The best order of 6 unequal line charges in a quartic well

6 classical particles move on the x axis: 2 of kind A (charge q = 2, trap energy 0.5x⁴), 2 of kind B (charge q = 3, trap energy 0.75x⁴), 1 of kind C (charge q = 6, trap energy 1.5x⁴) and 1 of kind D (charge q = 9, trap energy 2.25x⁴). A pair at distance r adds −qq′ ln r. Find the order in the ground state, and enclose its energy E₀.

Bounds, including the cost of other orders, are rounded outwards (lower ones down, upper ones up), and the closest rival's energy down and its slack up. Percentages come from the printed bounds.

In a fixed order each pair energy is convex in x′ − x, so it lies above its tangent at trial positions, a constant force qq′/r. The particles then decouple. With G the net force on one from the others, minimizing qx⁴/4 − Gx gives E ≥ E_trial − Σ [qx⁴/4 − Gx + ¾(G⁴/q)^(1/3)] for that whole order. Take CBBAAD at −2.101, −1.263, −0.517, 0.219, 0.827, 1.892. For each later particle, a row gives the distance, the pair energy and the force on that particle.
C₁ | 0.838, 3.181269, 21.48 | 1.584, −8.279159, 11.364 | 2.32, −10.098806, 5.172 | 2.928, −12.891835, 4.098 | 3.993, −74.765313, 13.524
B₂ | 0.746, 2.637267, 12.064 | 1.482, −2.360355, 4.049 | 2.09, −4.422984, 2.871 | 3.155, −31.022689, 8.558
B₃ | 0.736, 1.839151, 8.152 | 1.344, −1.773901, 4.464 | 2.409, −23.738717, 11.208
A₄ | 0.608, 1.990322, 6.579 | 1.673, −9.263132, 10.759
A₅ | 1.065, −1.133546, 16.901
particle | G | qx³ | slack
C₁ | −55.638 | −55.645 | 3.5×10⁻⁷
B₂ | −6.062 | −6.044 | 1.1×10⁻⁵
B₃ | −0.396 | −0.415 | 7.2×10⁻⁵
A₄ | 0.035 | 0.021 | 0.00030
A₅ | 1.111 | 1.131 | 5.0×10⁻⁵
D₆ | 60.95 | 60.955 | 1.1×10⁻⁷
The rows' pair energies sum to −102.853844 − 35.168761 − 23.673467 − 7.27281 − 1.133546, and the trap adds 60.256278. The minimum for CBBAAD is therefore in [−109.84659, −109.84615].

trial for CBBAAD | lower | upper | gap/(Σ_pairs qq′)
equal spacing 0.8 from −2.2, matched to the equilibrium | −127 | −107 | 8.3%
equilibrium rounded to 0.1 | −110.60 | −109.76 | 0.35%
equilibrium rounded to 0.01 | −109.864 | −109.844 | 0.0083%
equilibrium rounded to 0.001 | −109.84659 | −109.84615 | 0.00018%
Here Σ_pairs qq′ = 241.

The closest rival, CBAABD, taken at −2.1, −1.264, −0.638, −0.04, 0.699, 1.893, has the unbalanced forces 0.0472, −0.0343, 0.0236, −0.0147, −0.0152, 0.0617, so it can't go below its energy less its slack, −109.8062 − 0.0018 = −109.808. Certifying all 90 orders (up to reflection) at their equilibria, in interval arithmetic, took 0.2 s. The table has the lowest 14 and the highest two.
rank | order | spacings | E, at least
1 | CBBAAD | 0.84, 0.75, 0.74, 0.61, 1.07 | −109.84617
2 | CBAABD | 0.84, 0.63, 0.60, 0.74, 1.19 | −109.8062
3 | CBABAD | 0.84, 0.63, 0.72, 0.73, 1.07 | −109.7571
4 | CABABD | 0.73, 0.60, 0.71, 0.75, 1.20 | −109.637
5 | CABBAD | 0.74, 0.61, 0.84, 0.74, 1.07 | −109.575
6 | CAABBD | 0.73, 0.50, 0.68, 0.88, 1.20 | −109.452
7 | ACBABD | 0.69, 0.94, 0.73, 0.75, 1.20 | −109.159
8 | ACBBAD | 0.69, 0.94, 0.86, 0.74, 1.08 | −109.091
9 | BCBAAD | 0.79, 1.00, 0.75, 0.62, 1.07 | −109.068
10 | BCAABD | 0.79, 0.88, 0.61, 0.75, 1.20 | −109.061
11 | ACABBD | 0.69, 0.82, 0.70, 0.89, 1.21 | −109.008
12 | BCABAD | 0.79, 0.88, 0.74, 0.74, 1.08 | −109.004
13 | AACBBD | 0.40, 0.71, 1.09, 0.91, 1.22 | −107.72
14 | BACABD | 0.48, 0.74, 1.02, 0.78, 1.22 | −107.62
89 | ACDBAB | 0.71, 1.65, 1.38, 0.53, 0.48 | −97.32
90 | AABDCB | 0.40, 0.50, 1.25, 1.80, 0.82 | −97.25
The first equilibrium's energy is at most −109.84616. So −109.84617 ≤ E₀ ≤ −109.84616, and the ground state is CBBAAD. Any inequivalent order costs at least 0.039 more, about 0.016% of Σ_pairs qq′.